Local energies of the spin-½ Heisenberg J₁–J₃ chain

Each site n ∈ ℤ has a spin Sₙ of length ½ (ħ = 1), and

H = Σₙ [Sₙ·Sₙ₊₁ + 0.5 Sₙ·Sₙ₊₃].

Bound the ground-state energy per site, e, by Barta's inequality with Jastrow functions.

Bounds are rounded outwards (lower ones down, upper ones and ⟨H⟩ up), but a fraction's decimal after ≈ is rounded to the nearest. Gaps come from the printed bounds.

Turning S₁, S₃, … by π about z leaves no positive off-diagonal element. The ground state is then nonnegative, so for any ψ > 0, e is an average of the local energy Hψ/ψ per site over configurations, and at least its minimum.

For ψ = 1 the local energy is 0.375 on the repeated pattern ↑, −1.125 on ↑↓, −7/24 on ↑↑↓ and −0.375 on ↑↑↑↓, and a search of all patterns finds nothing lower than −1.125.

For ψ = Πₙ u^(2 SᶻₙSᶻₙ₊₁), lowering Sᶻₙ and raising Sᶻₙ₊₁ multiplies ψ by u^(−2Sᶻₙ₋₁ + 2Sᶻₙ₊₂); lowering Sᶻₙ and raising Sᶻₙ₊₃, by u^(−2Sᶻₙ₋₁ − 2Sᶻₙ₊₁ + 2Sᶻₙ₊₂ + 2Sᶻₙ₊₄) (with the values before the move).

pattern | local energy | at u = 3/4
↑ | 0.375 | 0.3750
↑↓ | −0.375 − 0.5u² − 0.25u⁴ | −0.7354
↑↑↓ | −7/24 | −0.2917
↑↑↑↓ | −0.25 − 0.125u² | −0.3203
↑↑↓↓ | −0.125 − 0.25u⁻² | −0.5694
↑↑↑↓↓↓ | −5/24 − (1/12)u⁻⁴ − (1/6)u⁻² | −0.7680

Each piece of the local energy depends on at most six consecutive spins, so a configuration is a path through overlapping words, and the lowest is a cycle. The table shows a few, including the lowest from a search of them all, the pattern ↑↑↑↓↓↓, so e ≥ −1493/1944 ≈ −0.7680.

For ψ = Πₙ u^(2 SᶻₙSᶻₙ₊₁) v^(2 SᶻₙSᶻₙ₊₂), lowering Sᶻₙ and raising Sᶻₙ₊₁ multiplies ψ by u^(−2Sᶻₙ₋₁ + 2Sᶻₙ₊₂) v^(−2Sᶻₙ₋₂ + 2Sᶻₙ₋₁ − 2Sᶻₙ₊₂ + 2Sᶻₙ₊₃); lowering Sᶻₙ and raising Sᶻₙ₊₃, by u^(−2Sᶻₙ₋₁ − 2Sᶻₙ₊₁ + 2Sᶻₙ₊₂ + 2Sᶻₙ₊₄) v^(−2Sᶻₙ₋₂ + 2Sᶻₙ₊₁ − 2Sᶻₙ₊₂ + 2Sᶻₙ₊₅).

pattern | local energy | at u = 5/6, v = 23/21
↑ | 0.375 | 0.3750
↑↓ | −0.375 − 0.5u²v⁻⁴ − 0.25u⁴v⁻⁴ | −0.7001
↑↑↓ | 1/24 − (1/3)v² | −0.3582
↑↑↑↓ | −0.25 − 0.125u² | −0.3368
↑↑↓↓ | −0.25u⁻²v⁴ − 0.125v⁴ | −0.6979
↑↑↑↓↓↓ | −5/24 − (1/12)u⁻⁴v⁴ − (1/6)u⁻² | −0.6970

With words of eight spins, the search finds no cycle below the pattern ↑↓, so e ≥ −0.7001.

A matrix-product state of bond dimension 32 gives e ≤ −0.544. Each row below optimizes one factor for every product of z components of its type and of even degree. The factors printed above were simplified, so a row of the same type can do better. A gap is the distance to −0.544 as a fraction of |e| ≈ 0.544.

products | factors | e ≥ | gap | some lowest patterns | ⟨H⟩ in ψ | time
pairs, distance ≤ 1 | 1 | −0.748 | 38% | ↑↓, ↑↑↑↓↓↓ | −0.471 | 0.01 s
pairs, distance ≤ 2 | 2 | −0.700 | 29% | ↑↓, ↑↑↓↓, ↑↑↑↓↓↓ | −0.449 | 0.01 s
pairs, distance ≤ 3 | 3 | −0.597 | 9.7% | ↑↓, ↑↑↓↓, ↑↑↓↓↑↓ | −0.500 | 0.03 s
pairs, distance ≤ 4 | 4 | −0.597 | 9.7% | ↑↓, ↑↑↓↓, ↑↑↑↓↓↓ | −0.498 | 0.04 s
pairs, distance ≤ 5 | 5 | −0.585 | 7.5% | ↑↓, ↑↑↓↓, ↑↑↑↑↓↓↓↓ | −0.512 | 0.2 s
pairs, distance ≤ 6 | 6 | −0.585 | 7.5% | ↑↓, ↑↑↓↓, ↑↑↑↑↓↓↓↓ | not computed | 0.8 s
degree ≤ 4, distance ≤ 5 | 15 | −0.574 | 5.5% | ↑↓, ↑↑↓↓, ↑↑↑↓↓↑↓↓ | −0.519 | 0.5 s
degree ≤ 4, distance ≤ 6 | 26 | −0.572 | 5.1% | ↑↓, ↑↑↓↓, ↑↑↑↑↓↓↓↓ | not computed | 5 s

So local energies and that state give −0.572 ≤ e ≤ −0.544. The lower bound comes from the optimized factors of the row “degree ≤ 4, distance ≤ 6”, by a separate certificate that is not printed. For comparison, locally translation-invariant density matrices on nine spins give e ≥ −0.566 (0.5 s), a gap of 0.022, which is 1.3 times narrower than the 0.028 of local energies. Altogether, with those density matrices, −0.566 ≤ e ≤ −0.544.